Exactly solvable pieces for the spin-1 Heisenberg model on a bond-depleted face-centred cubic lattice, J = (1, −3/4, 3/4, −1/2)

Spins 1 sit on an infinite face-centred cubic lattice with 1/6 of its bonds removed. Its 3D cell has four sites (A1 to A4), and A3(0,1,0) is A3 shifted by (0,1,0) cells. Each cell's 20 bonds form four symmetry classes:
class 1, J₁ = 1: A1–A3(0,1,0), A2–A4(−1,0,0) (making dimers)
class 2, J₂ = −3/4: A1–A3, A2–A4 (making dimers)
class 3, J₃ = 3/4: A1–A2(1,0,0), A1–A2(1,0,1), A1–A4(0,1,0), A1–A4(0,1,1), A2–A3(0,1,0), A2–A3(0,1,−1), A3–A4(−1,0,0), A3–A4(−1,0,1) (making one-dimensional strands)
class 4, J₄ = −1/2: A1–A2, A1–A2(0,0,1), A1–A4, A1–A4(0,0,1), A2–A3, A2–A3(0,0,−1), A3–A4, A3–A4(0,0,1) (making one-dimensional strands)
H = Σ J Sᵢ·Sⱼ counts each bond once, with ħ = 1. Bound the ground-state energy per site, e.

Decimal bounds are rounded outwards (lower ones down, upper ones up). Gaps and percentages come from the printed numbers.

Let cₖ be the mean of ⟨S·S⟩ over class k. The classes have 1/2, 1/2, 2 and 2 bonds per site, so e = (1/2)c₁ − (3/8)c₂ + (3/2)c₃ − c₄. An operator inequality on a small piece, averaged over its symmetry copies, constrains c₁, c₂, c₃ and c₄ in any state. Minimizing e under such constraints gives a lower bound. A piece's sites are numbered as listed, and a sum of spins shares its letter with its quantum number.

Single bonds allow −2 ≤ c₁, c₂, c₃, c₄ ≤ 1, so e ≥ −43/8, with the optimum c = (−2, 1, −2, 1).

Stars.
(a) On the four-arm star {A1, A2(1,0,0), A3(0,1,0), A4(0,1,0), A2(1,0,1)}, K = S₂+S₃+S₄+S₅ and T = S₁+K give S₁·K = (1/2)T(T+1) − (1/2)K(K+1) − 1, with minimum −5 at (K, T) = (4, 3) (next −4 at (3, 2), then −3 at (2, 1)). Its bonds 1–3 (class 1) and 1–2, 1–4, 1–5 (class 3) give c₁ + 3c₃ ≥ −5, which the last optimum's −8 violates.
By c₂ ≤ 1, c₄ ≤ 1 and (a), e = (3/8)(−c₂) + (−c₄) + (1/2)(c₁ + 3c₃) ≥ −3/8 − 1 − 5/2 = −31/8, now at c = (−2, 1, −1, 1).

Simplices gain nothing, as c = (−2, 1, −1, 1) still satisfies both inequalities kept for these pieces: c₁ + c₃ + c₄ ≥ −3, from equal weights on the triangle {A1, A2, A3(0,1,0)}; and 2c₂ + 4c₄ ≥ −4, from equal weights on the tetrahedron {A1, A2, A3, A4}.

Complete multipartite pieces.
(b) On the complete bipartite graph of 2 + 4 sites {A1, A3(1,1,0), A2(1,0,0), A4(0,1,0), A2(1,0,1), A4(0,1,1)}, K = S₁+S₂, L = S₃+S₄+S₅+S₆ and T = K+L give K·L = (1/2)T(T+1) − (1/2)L(L+1) − (1/2)K(K+1), with minimum −10 at (K, L, T) = (2, 4, 2) (next −8 at (2, 3, 1)). Its eight bonds of class 3 give 8c₃ ≥ −10, which the last optimum's −8 satisfies.
They gain nothing, as c = (−2, 1, −1, 1) still satisfies all 9 inequalities kept for these pieces. The others aren't listed here.

Pieces with weighted inner bonds.
(c) On the 5-site piece {A1, A2(1,0,0), A2(1,0,1), A3(0,1,0), A4(0,1,0)}, K = S₄+S₅, L = S₂+S₃+K and T = S₁+L give 2S₁·L + S₄·S₅ = T(T+1) − L(L+1) + (1/2)K(K+1) − 4, with minimum −9 at (K, L, T) = (1, 3, 2) and (2, 4, 3) (next −8 at (0, 2, 1)). Its bonds 1–4 (class 1), 1–2, 1–3, 1–5 (class 3) and 4–5 (class 4), counted with their weights, give 2c₁ + 6c₃ + c₄ ≥ −9, which the last optimum's −9 just meets.
They gain nothing, as c = (−2, 1, −1, 1) still satisfies all 388 inequalities kept for these pieces. The others aren't listed here.

Trial states give upper bounds.
Put the whole cell up, reversing with each step along the first or second axis. Then 2 of 2, 0 of 2, 8 of 8 and 0 of 8 bonds are antiparallel, so c = (−1, 1, −1, 1) and e ≤ −27/8 = −3.375.
On each antiparallel bond, with i up and j down, now apply exp(−2iθ SˣᵢSʸⱼ), and write s = sin θ, u = cos θ. These gates commute, and a partner of spin S shortens a site's mean spin by u^(2S). Summing 2S over a site's partners gives m = 10. With g = uᵐ⁻¹, a gated bond's ⟨S·S⟩ is multiplied by gᵢgⱼ + s(gᵢ + gⱼ), and any other's by u^(2S) for each partner that its ends don't share:
  c₁ = −u¹⁸ − 2su⁹
  c₂ = u²⁰
  c₃ = −u¹⁸ − 2su⁹
  c₄ = u¹⁶
At s = 0.07, c ≈ (−1.09369, 0.95207, −1.09369, 0.96147) and e ≤ −3.5058.

Each row keeps the pieces above it, except in the last column. Gaps run from the exact fractions above to the −3.5058 of the gated state, relative to its magnitude.
pieces added | inequalities kept for these pieces (the strongest for each left side) | e ≥ | gap | e ≥ from these and single bonds
single bonds | 8 | −5.3750 | 53% | −5.3750
stars | 40 | −3.8750 | 11% | −3.8750
simplices | 2 | −3.8750 | 11% | −5.3750
complete multipartite pieces | 9 | −3.8750 | 11% | −4.2500
pieces with weighted inner bonds | 388 | −3.8750 | 11% | −3.8750
The last column also rests on:
  for complete multipartite pieces, e = (1/2)c₁ + (3/8)(−c₂) + (−c₄) + (3/16)(8c₃) ≥ −1 − 3/8 − 1 − 15/8 = −17/4
  for pieces with weighted inner bonds, e = (3/8)(−c₂) + (5/4)(−c₄) + (1/4)(2c₁ + 6c₃ + c₄) ≥ −3/8 − 5/4 − 9/4 = −31/8
Of the inequalities kept in all rows together, 434 aren't printed above, as no bound in the table needs them.

So −3.8750 ≤ e ≤ −3.5058. The gated state leaves slack 0.0479 in c₂ ≤ 1, 0.0385 in c₄ ≤ 1 and 0.6252 in (a). Multiplied by 3/8, 1 and 1/2, that is 5%, 10% and 85% of the gap of 0.3692. With e ≤ −3.5058, single bonds and the lettered inequalities force c₁ ≤ −0.511; c₂ ≥ 0.015; −1.250 ≤ c₃ ≤ −0.753; c₄ ≥ 0.704.